A particle in a polyomino of 15 squares

A B · · ·
C D E F ·
G H I J K
L M N O ·

A to O are unit squares. Bound the lowest eigenvalue λ of the continuum −∇² in the lettered region, with ψ = 0 on its walls. How much does λ rise when one square is removed?

Bounds, including those on each rise, are rounded outwards (lower ones down, upper ones up). Gaps and rises come from the printed bounds.

Enlarging the region lowers λ, so the enclosing 5×4 box gives λ ≥ π²(1/25 + 1/16) ≥ 1.011. Rounding it into a disc of the same area 15 also lowers it (Faber–Krahn), so λ ≥ 2.4048²π/15 ≥ 1.211. Along a wall-to-wall chord of length ℓ, the kinetic energy is at least π²/ℓ² per unit probability. Summed over the axis-parallel chords through a point, 1/ℓ² is 1/25 + 1/16 = 41/400 in G and H; 1/16 + 1/16 = 1/8 in C, D, L and M; 1/25 + 1/9 = 34/225 in I and J; 1/16 + 1/9 = 25/144 in E, F, N and O; 1/16 + 1/4 = 5/16 in A and B; 1/25 + 1 = 26/25 in K. So λ ≥ 41π²/400 ≥ 1.011.

The inscribed 4×3 rectangle CDEFGHIJLMNO gives λ ≤ 25π²/144 ≤ 1.714. A better trial state mixes the normalized ground states of two rectangles, each extended by zero: u₁ on CDEFGHIJLMNO (4×3, level 1.714) and u₂ on ABCDGHLM (2×4, level 3.085). Where they overlap, (∫uᵢuⱼ, ∫∇uᵢ·∇uⱼ) is (0.534, 0.660) for u₁u₂. These are rounded to the safe side, and ψ = 5u₁ + u₂ has ∫ψ² ≥ 31.34 and ∫|∇ψ|² ≤ 52.535, so λ ≤ 1.677.

Hersch's method gives each shared edge its own number p, and adds p∫ψ² over that edge to the energy on one side and −p∫ψ² on the other, which changes nothing in total. Each square then separates into intervals with these Robin coefficients at their ends (∞ at walls), and λ is at least the lowest square's level. The table gives each interval's two coefficients and its ground state, with rounded constants and coordinates measured within the square, and adds up the exact levels, each rounded down.

square | x ends: ground state | y ends: ground state | level ≥
A | (∞, −0.59): sin(1.06x) | (−0.87, ∞): sin(0.616(1−y)) | 1.133 + 0.380 = 1.513
B | (0.59, ∞): sin(1.88(1−x)) | (−1.59, ∞): sinh(1.41(1−y)) | 3.517 − 1.993 = 1.524
C | (∞, −0.61): sin(1.04x) | (−0.18, 0.87): cos(0.657y + 0.27) | 1.082 + 0.431 = 1.513
D | (0.61, 0.41): cos(0.965x − 0.56) | (−0.29, 1.59): sin(0.760(1−y) + 0.45) | 0.931 + 0.578 = 1.509
E | (−0.41, 0.67): sinh(0.116(1−x) + 0.18) | (−0.43, ∞): sin(1.24(1−y)) | −0.014 + 1.527 = 1.513
F | (−0.67, ∞): sin(0.963(1−x)) | (−0.8, ∞): sin(0.759(1−y)) | 0.927 + 0.576 = 1.503
G | (∞, −0.74): sin(0.861x) | (0.69, 0.18): cos(0.873y − 0.67) | 0.740 + 0.761 = 1.501
H | (0.74, 0.04): cos(0.798x − 0.75) | (0.68, 0.29): cos(0.932y − 0.63) | 0.636 + 0.868 = 1.504
I | (−0.04, 0.71): cos(0.722x + 0.055) | (0.65, 0.43): cos(0.990y − 0.58) | 0.520 + 0.980 = 1.500
J | (−0.71, 2.91): sin(0.278(1−x) + 0.095) | (0.83, 0.8): cos(1.20y − 0.61) | 0.077 + 1.430 = 1.507
K | (−2.91, ∞): sinh(2.89(1−x)) | (∞, ∞): sin(πy) | −8.365 + 9.869 = 1.504
L | (∞, −0.78): sin(0.795x) | (∞, −0.69): sin(0.935y) | 0.631 + 0.874 = 1.505
M | (0.78, −0.01): cos(0.775x − 0.79) | (∞, −0.68): sin(0.949y) | 0.601 + 0.900 = 1.501
N | (0.01, 0.63): cos(0.727x − 0.014) | (∞, −0.65): sin(0.990y) | 0.529 + 0.979 = 1.508
O | (−0.63, ∞): sin(1.02(1−x)) | (∞, −0.83): sin(0.702y) | 1.031 + 0.492 = 1.523

Hence λ ≥ 1.500, set by I. Subdividing tightens this. Each row below uses the optimal p on its grid for the lower bound, and Rayleigh–Ritz with piecewise biquadratic functions for the upper one. Graded parts grow as 1:3:5:… from both ends.

parts per side | numbers p | functions | lower | upper | gap/upper | time
1 | 21 | 43 | 1.506 | 1.565 | 3.8% | 8 ms
2 equal | 102 | 205 | 1.527 | 1.558 | 2.0% | 20 ms
4 equal | 444 | 889 | 1.541 | 1.556 | 0.96% | 50 ms
8 equal | 1848 | 3697 | 1.5480 | 1.5543 | 0.41% | 0.1 s
8 graded | 1848 | 3697 | 1.5505 | 1.5538 | 0.21% | 0.2 s
16 graded | 7536 | 15073 | 1.55275 | 1.55367 | 0.059% | 0.7 s

The certificate's 1.500 closes 84% of the gap between Faber–Krahn's 1.211 and the upper bound 1.55367.

Removing a square can only raise λ. The same method encloses the new level, here for seven of the squares, favouring the well-occupied ones, beside the (uncertified) probability that each held before. Rises are measured from [1.55275, 1.55367].

removed | probability | lower | upper | rise
D | 13% | 2.424 | 2.430 | 56% to 57%
E | 7.9% | 2.386 | 2.391 | 53% to 54%
F | 1.7% | 1.765 | 1.769 | 13% to 14%
H | 23% | 3.136 | 3.144 | 101% to 103%
I | 22% | 2.858 | 2.864 | 83% to 85%
J, which cuts off K | 5.6% | 1.911 | 1.914 | 22% to 24%
N | 6.5% | 2.147 | 2.152 | 38% to 39%